Delsarte–Yudin bounds for 8 particles on the sphere S⁴ with the soft-core repulsion 1/(1 + (r/1.2)⁶)

N = 8 classical particles lie on the unit sphere in ℝ⁵, and r is the chord between two. The energy E sums 1/(1 + (r/1.2)⁶) over all 28 pairs, and E₀ is its minimum. Particles may coincide.

Bounds are rounded outwards (lower ones down, upper ones up). Gaps and the slack on the trial come from the printed bounds.

Write 1/(1 + (r/1.2)⁶) as f(t), with t = x·y = 1 − r²/2. The zonal polynomials of S⁴ are P₁ = t, P₂ = (5t² − 1)/4, P₃ = (7t³ − 3t)/4, P₄ = (21t⁴ − 14t² + 1)/8, P₅ = (33t⁵ − 30t³ + 5t)/8, … By the addition theorem, each structure factor S_k = 1 + (1/4) Σ_pairs P_k(t) is a sum of squares. For h = Σ c_k P_k,
E = 32 c₀ − 4 h(1) + Σ_pairs (f − h) + 4 Σ_(k≥1) c_k S_k,
so E₀ ≥ 32 c₀ − 4 h(1) if h ≤ f and c₁, c₂, … ≥ 0. Numerically f = 0.373 + 0.609 P₁ + 0.306 P₂ − 0.0885 P₃ − 0.197 P₄ − 0.0865 P₅ + 0.0266 P₆ + … The negative P₃ term rules out h = f.

Linear programs find h, and interval arithmetic proves h ≤ f. The dual optimum (uncertified) gives a particle w partners at each contact point t, and its first negative S_k shows the least degree worth trying next.
degree | t (w) with w ≥ 0.01 | f(t) | lower bound | next S_k ≤ −0.002 (k ≤ 20) | seconds
1 | −0.143 (7) | 0.2 | 5.600 | S₂ = −0.57 | 0.02
2 | −1 (0.11), −0.178 (6.6), 1 (0.28) | 0.045, 0.186, 1 | 6.067 | – | 0.01

The best of 300 descents has, numerically, 2 kinds of site (4 + 4). Its pairs lie at t = −1 (×2), −1/3 (×6), 0 (×20), where f = 0.04458, 0.1360, 0.2718. Its S_k start 0, 0.083, 0.78, 2.1, 0.37, 1.2. Its verified energy gives 6.067 ≤ E₀ ≤ 6.342. Random positions average 10.451, so the correlation energy (the amount that the upper bound saves) is 4.109. Relative to the correlation energy, the gap is 18% at degree 1 and 6.7% at 2.

A short certificate is exactly
h = 0.3139 + 0.478 P₁ + 0.208 P₂,
with h ≤ f proved on 11 subintervals. It has h(1) = 0.9999 against f(1) = 1, so E₀ ≥ 6.045. Its slack on the trial is 0.297. From unrounded values, S₂ supplies 23.4% of that. The table shares out the rest, assigning the trial's pairs to the nearest local minimum of f − h.
t | P₁, P₂ | f | h | pairs | share of slack
−1 | −1, 1 | 0.0446 | 0.0439 | 2 | 0.5%
−0.178 | −0.178, −0.21 | 0.1859 | 0.1851 | 26 | 76.1%
1 | 1, 1 | 1.0000 | 0.9999 | 0 | 0%

The same h gives E₀ ≥ 0.15695N² − 0.49995N for every N.
N | lower | trial's sites × occupancy | upper
6 | 2.6505 | 6×1 | 2.6645
7 | 4.190 | 7×1 | 4.367
8 | 6.045 | 8×1 | 6.342
9 | 8.213 | 9×1 | 8.587
10 | 10.695 | 4×2 + 2×1 | 11.094